Certified correlations of a spin-(1, ½, 1, ½) Heisenberg strip with four sites, one triangle, one square and one pendant spin per cell

Each cell n ∈ ℤ has spins aₙ, bₙ, cₙ and dₙ of lengths 1, ½, 1 and ½ (ħ = 1), and

H = Σₙ [aₙ·bₙ + aₙ·cₙ + cₙ·aₙ₊₁ + aₙ·aₙ₊₁ + 1.5 (cₙ·dₙ + dₙ·cₙ₊₁)].

Bound the mean of O = dₙ·aₙ₊₁, averaged over n, in every ground state, and then other correlations.

Bounds, including those on probabilities, are rounded outwards (lower ones down, upper ones up). Widths and probabilities come from the printed bounds.

The spectrum of O runs from −1 to 0.5. A matrix-product state of bond dimension χ = 48 has energy at most U = −4.8564 per cell. A ground state of H is a trial state for H + tΣₙO, so if that operator's energy is at least L(t), then t⟨O⟩ ≥ L(t) − U.

For t = 2, that operator is the sum of the translates of

K = 0.04 a₁·b₁ + 0.96 a₂·b₂ + 0.46 a₁·c₁ + 0.54 a₂·c₂ + c₁·a₂ + a₁·a₂ + 1.5 c₁·d₁ + 1.5 d₁·c₂ + 2 d₁·a₂.

The lowest sectors of K begin at −5.190 for total spin ½, −5.214 for 3/2 and −5.158 for 5/2. So ⟨O⟩ ≥ (−5.214 + 4.8564)/2 ≥ −0.179.

Averaged over translations, any state's density matrix on the consecutive sites d₁, a₂, b₂, c₂, d₂, a₃, b₃, c₃, d₃ (written d₁…d₃) has equal marginals on its first and last five spins. Minimizing the energy over all such matrices, at round values of t picked with hindsight from the optimization below, gives:

t | L(t) | ⟨O⟩
−10 | −9.599 | ≤ 0.475
−5 | −7.169 | ≤ 0.463
−2 | −5.804 | ≤ 0.474
1 | −5.026 | ≥ −0.170
2 | −5.121 | ≥ −0.133
5 | −6.907 | ≥ −0.411

With t optimized for each side, and shown rounded, the interval closes as follows. Each row rests on separate certificates, which are not printed. Widths are fractions of the operator's spectral range.

best cluster tried of each length, by L(0) | L(0) | best t (lower, upper) | ⟨O⟩ | width | time
d₁…a₃ | −5.762 | 2.997, −16 | −0.432 to 0.492 | 62% | 0.1 s
a₁…c₂ | −5.259 | 1.7578, −11.3 | −0.167 to 0.493 | 44% | 0.2 s
c₁…b₃ | −5.183 | 1.654, −5.44 | −0.153 to 0.473 | 42% | 0.6 s
d₁…d₃ | −5.123 | 1.66, −3.6 | −0.127 to 0.461 | 39% | 2 s

Without any U, d₁…d₃ allows −1 to 0.5; with U = −3.49999 (χ = 1), −0.630 to 0.5; with U = −4.253 (χ = 2), −0.393 to 0.5; with U = −4.686 (χ = 4), −0.217 to 0.492; with U = −4.777 (χ = 8), −0.172 to 0.479.

The same method bounds other means. The last two columns, from the density matrix that gives L(0) and from the trial state, are uncertified.

operator | spectral range | proved on d₁…d₃ | width | at L(0) | trial state
aₙ·bₙ | 1.5 | −0.993 to −0.232 | 51% | −0.750 | −0.891
aₙ·cₙ | 3 | −1.342 to 0.157 | 50% | −0.558 | −0.895
cₙ·aₙ₊₁ | 3 | −1.339 to 0.158 | 50% | −0.574 | −0.894
aₙ·aₙ₊₁ | 3 | −1.769 to 0.365 | 71% | −1.032 | −0.139
cₙ·dₙ | 1.5 | −0.956 to −0.367 | 39% | −0.745 | −0.679
bₙ·cₙ | 1.5 | −0.516 to 0.495 | 67% | 0.208 | 0.204
dₙ·aₙ₊₁ | 1.5 | −0.127 to 0.461 | 39% | 0.205 | 0.352
bₙ·dₙ | 1 | −0.394 to 0.178 | 57% | −0.106 | −0.057
dₙ·bₙ₊₁ | 1 | −0.393 to 0.168 | 56% | −0.102 | −0.119

These averages over n have consequences. The spins aₙ and bₙ add up to ½ with mean probability 48.8 to 99.6%. The spins cₙ and dₙ add up to ½ with mean probability 57.8 to 97.1%. The signs of ⟨aₙ·cₙ⟩, ⟨cₙ·aₙ₊₁⟩, ⟨aₙ·aₙ₊₁⟩, ⟨bₙ·cₙ⟩, ⟨dₙ·aₙ₊₁⟩, ⟨bₙ·dₙ⟩ and ⟨dₙ·bₙ₊₁⟩ stay open.